The Hartree–Fock weight in benzofurazan, from energy moments

Benzofurazan, C₆H₄N₂O, has the SMILES c1ccc2nonc2c1, whose order numbers its heavy atoms. It is held planar, with these (y, z) in Å and their images under y → −y: C1 (−0.72, −1.47), C3 (1.45, −0.32), C4 (0.72, 0.91), N5 (1.14, 2.16), O6 (0, 2.91). Hydrogens lie on the outer bisectors, with C–H = 1.09 Å. Ĥ is the Coulomb Hamiltonian of 8 of its 10 valence π electrons (54 electrons in all are frozen) in 8 orbitals: π₂² π₃² π₄² π₅² of Hartree–Fock (RHF) in cc-pVDZ, and the 4 virtual π combinations closest to the STO-3G space. Its rounded integrals define a finite-basis problem, not the continuum one. Energies are in mEh, with totals counted from E(RHF) = −413.207 Eh. The Fock levels are π₂ −528, π₃ −458 (24% each on N5 and N7), π₄ −397 (20% on O6), π₅ −337 (23% each on C3 and C9), π₆ 96 (20% each on N5 and N7), π₇ 244 (22% each on C1 and C2), π₈ 256 (21% each on C3 and C9) and π₉ 439 (18% each on C4 and C8). Percentages are uncertified weights of orbitals on atoms and, below, of vectors in excitations i → a of the RHF determinant (only the largest are listed).

ψ is the lowest of 900 ¹A₁ states (in C₂v), with energy E₀. Bound w = |⟨Φ|ψ⟩|², for the RHF determinant Φ, from its Lanczos coefficients a_k (diagonal) and b_k, which encode its energy moments, and a sharp floor under the second level. Bounds are rounded outwards. Widths are taken from the printed bounds; other table entries, intermediate steps and diagnostics use unrounded values.

As exceptions, (V/D)², the share of the variance and the share of the slack come from the printed numbers.

The second ¹A₁ level (41% π₄ → π₆), rounded down, is β = 153. A verified Cholesky factorization of Ĥ − β plus a rank-one term proves that only ψ lies below it (this step needs the whole matrix, and is not timed below). So w is Φ's whole weight below 153. These are the heaviest excitations in ψ, each with the norm V and mean energy D of its part of ĤΦ, and the first-order weight (V/D)² (all uncertified):
excitation | coupling V | energy D | (V/D)² | weight in ψ
π₃ π₅ → π₆ π₈ | 81 | 839 | 0.0093 | 0.017
π₅² → π₆² | 56 | 497 | 0.013 | 0.017
π₄ π₅ → π₆ π₇ | 73 | 712 | 0.011 | 0.015
π₃ π₄ → π₇ π₈ | 59 | 958 | 0.0038 | 0.0063
π₃² → π₆² | 54 | 675 | 0.0064 | 0.0055

Their V² make up 29% of the variance, b₁² = 269.75². With a₁ = 0, Cantelli's inequality gives w ≥ 153²/(153² + 269.75²) ≈ 0.243. Next, a₂ = 813.83, so the Ritz values are 406.915 ∓ √(406.915² + 269.75²) = −81.29 and 895.12. As E₀ is below the first, averaging (Ĥ − 895.12)² in Φ gives w ≤ (269.75² + 895.12²)/976.41² ≈ 0.917 (Gauss). For the other side, the pivots of the Lanczos matrix minus β start from d₁ = −153, with d₂ = 813.83 − 153 + 269.75²/153 = 1136.4. Closing the chain with a* = β + b₂²/d₂ = 153 + 433.14²/1136.4 = 318.1 makes β an eigenvalue, with the levels −135.7, 153 and 1114.6 (Gauss–Radau) and the lowest eigenvector (1, −0.5031, 0.4802). No spectrum with these moments has less weight below β (Chebyshev–Markov–Stieltjes), so w ≥ 1/(1 + 0.5031² + 0.4802²) ≈ 0.673.

Repeating this for 9 steps (7 ms to find a_k and b_k), the lowest levels also enclose E₀ (Lehmann, Ritz). The last column uses the uncertified w = 0.8677:
k | a_k | b_k | d_k | a* | E₀ ≥ | E₀ ≤ | w ≥ | w ≤ | width/(1 − w)
1 | 0 | 270 | −153 | −323 | −475.7 | 0 | 0.243 | 1 | 5.7
2 | 814 | 433 | 1136 | 318 | −135.8 | −81.2 | 0.673 | 0.917 | 1.8
3 | 1361 | 626 | 1043 | 529 | −104.5 | −93.4 | 0.814 | 0.885 | 0.54
4 | 1664 | 785 | 1135 | 696 | −98.9 | −96.0 | 0.851 | 0.874 | 0.17
5 | 1930 | 897 | 1234 | 805 | −97.51 | −96.68 | 0.8625 | 0.8703 | 0.059
6 | 2027 | 950 | 1222 | 891 | −97.15 | −96.88 | 0.8659 | 0.8688 | 0.022
7 | 2017 | 975 | 1126 | 997 | −97.049 | −96.957 | 0.8670 | 0.8682 | 0.0091
8 | 2273 | 1108 | 1275 | 1115 | −97.017 | −96.982 | 0.86741 | 0.86789 | 0.0036
9 | 2352 | 1063 | 1237 | 1066 | −97.006 | −96.992 | 0.86757 | 0.86777 | 0.0015

At k = 3, 76% of the slack is in the lower bound, whose spectrum puts 0.10 at 153. The true second level has 0.00035, and the heaviest excited levels have 0.015 at 410 (13% π₂ → π₆), 0.0069 at 437 (18% π₂ → π₆) and 0.0084 at 447 (15% π₂ → π₈), uncertified. Lowering β to 28 or −47 would leave w ≥ 0.683 or 0.302. Knowing E₀ = −97.00 would give Eckart's w ≥ 153/250.00 ≈ 0.612, and Gordon's w ≤ 1/(1 + (97.00/269.75)²) ≈ 0.886, and then [0.832, 0.872] at k = 2, [0.8605, 0.8689] at k = 3 and [0.8658, 0.8681] at k = 4.